How much charge puts NaLi¹³⁺'s 1sσ level at −78.125?

An electron in ℝ³ has H = −½Δ − λ(11/r_A + 3/r_B) in atomic units, with A and B fixed 0.4 apart. 1sσ is the lowest level with axial angular momentum 0. We enclose the coupling λ at which its energy is −78.125.

Bounds are rounded outwards (lower ones down, upper ones up), and the denominator ⟨P·WP⟩ is rounded down. Gaps come from the printed bounds.

Put ξ = (r_A+r_B)/0.4, η = (r_B−r_A)/0.4 and ψ = e^(−2.5ξ)P(ξ,η). Times 2r_Ar_B, the equation becomes LP = λWP, with W = 5.6ξ + 3.2η ≥ 2.4 and
LP = −(ξ²−1)(P_ξξ − 5P_ξ) − 2ξ(P_ξ − 2.5P) − (1−η²)(P_ηη − 6.25P) + 2ηP_η.
L is symmetric for the weight e^(−5ξ), under which ξ and η are independent, with ⟨ξ⟩ = 6/5, ⟨ξ²⟩ = 37/25, ⟨η²⟩ = 1/3, ⟨η⁴⟩ = 1/5, ⟨η⁶⟩ = 1/7, ⟨η⁸⟩ = 1/9, ⟨η¹⁰⟩ = 1/11 and ⟨η¹²⟩ = 1/13.

λ is the lowest eigenvalue of this problem, and Temple's bound needs a floor ρ under the second. The values of 1/λ are the eigenvalues of the attraction relative to −½Δ + 78.125. For one charge Z they are (2/25)Z times 1 (once), 1/2, 1/3, …, from hydrogen's levels at m = 0. By Weyl's inequality, the sum's second is at most A's second plus B's first. So 1/λ₂ ≤ (22/25)(1/2) + (6/25)(1), and ρ = 25/17 will do. Adding the two top ones already gives λ ≥ 25/28.

L acts as
L(1) = 6.25 + 5ξ − 6.25η²,
L(η) = 8.25η + 5ξη − 6.25η³,
L(η²) = −2 + 12.25η² + 5ξη² − 6.25η⁴,
L(η³) = −6η + 18.25η³ + 5ξη³ − 6.25η⁵,
L(η⁴) = −12η² + 26.25η⁴ + 5ξη⁴ − 6.25η⁶,
so P = 2 + 4η + 5η² + 5η³ + 2η⁴ has LP = 2.5 + 10ξ + 3η + 20ξη + 24.75η² + 25ξη² + 66.25η³ + 25ξη³ + 21.25η⁴ + 10ξη⁴ − 31.25η⁵ − 12.5η⁶ and WP = 11.2ξ + 6.4η + 22.4ξη + 12.8η² + 28ξη² + 16η³ + 28ξη³ + 16η⁴ + 11.2ξη⁴ + 6.4η⁵.
Then ⟨P·LP⟩/⟨P·WP⟩ ≈ 371.042/344.567, the mean, is between 1.0768 and 1.0769, so λ ≤ 1.0769. The residual f = LP − 1.08WP is
2.5 − 2.096ξ − 3.912η − 4.192ξη + 10.926η² − 5.24ξη² + 48.97η³ − 5.24ξη³ + 3.97η⁴ − 2.096ξη⁴ − 38.162η⁵ − 12.5η⁶.
Averaged over η, f² is about 60.982 − 96.488ξ + 41.157ξ², and its exact coefficients give ⟨f²⟩ ≤ 6.11. The variance is at most ⟨f²/W⟩/⟨P·WP⟩, and W ≥ 2.4 puts that under 6.11/(2.4×344.567) ≤ 0.00739. Temple's bound, mean − variance/(ρ − mean), is λ ≥ 1.0768 − 0.00739/(25/17 − 1.0769) ≥ 1.058.

Goerisch's device recovers what W ≥ 2.4 wastes: for any polynomial w, ⟨f²/W⟩ ≤ 2⟨fw⟩ − ⟨Ww²⟩ + ⟨(f−Ww)²⟩/2.4. From 2.55 at w = 0, the best w of degrees (0,1) in ξ and η gives 2.52 (λ ≥ 1.0582), (1,2) gives 1.87 (λ ≥ 1.0630), (1,4) gives 1.11 (λ ≥ 1.0686), (2,6) gives 0.793 (λ ≥ 1.0709) and (4,8) gives 0.791 (λ ≥ 1.0709).

At w = 0, dropping any term but the 2 from 2 + 4η + 5η² + 5η³ + 2η⁴ leaves [0.47, 1.16] without 4η, [0.16, 1.17] without 5η², [0.56, 1.14] without 5η³ and [0.95, 1.09] without 2η⁴.

Lehmann's method maximizes Temple's bound over all P of given degrees in ξ and η, still with ρ = 25/17. The small w has the same degrees as P, and the large w, which the gap refers to, one more in ξ and two more in η. Each row raises whichever degree turns out to help more.
degrees | λ ≥ (small w) | λ ≥ (large w) | λ ≤ | gap/λ | time
(0,0) | none | none | 1.513 | – | 1 ms
(0,1) | none | 0.681 | 1.206 | 49% | 2 ms
(0,2) | 0.886 | 0.997 | 1.101 | 9.7% | 3 ms
(0,3) | 1.035 | 1.057 | 1.080 | 2.1% | 4 ms
(0,4) | 1.0662 | 1.0725 | 1.0764 | 0.36% | 5 ms
(0,5) | 1.0709 | 1.0746 | 1.0761 | 0.14% | 7 ms
(1,5) | 1.07520 | 1.07546 | 1.07569 | 0.021% | 20 ms
(1,6) | 1.075569 | 1.075642 | 1.075674 | 0.0030% | 30 ms
(2,6) | 1.075646 | 1.075659 | 1.075671 | 0.0011% | 70 ms

By scaling, charges 11 and 3 at the distance 0.4λ have the energy (−78.125)/λ². By the virial theorem, distance times energy falls as they part, so NaLi¹³⁺ at 0.4 has 1sσ above (−78.125)/1.075659 ≥ −72.63.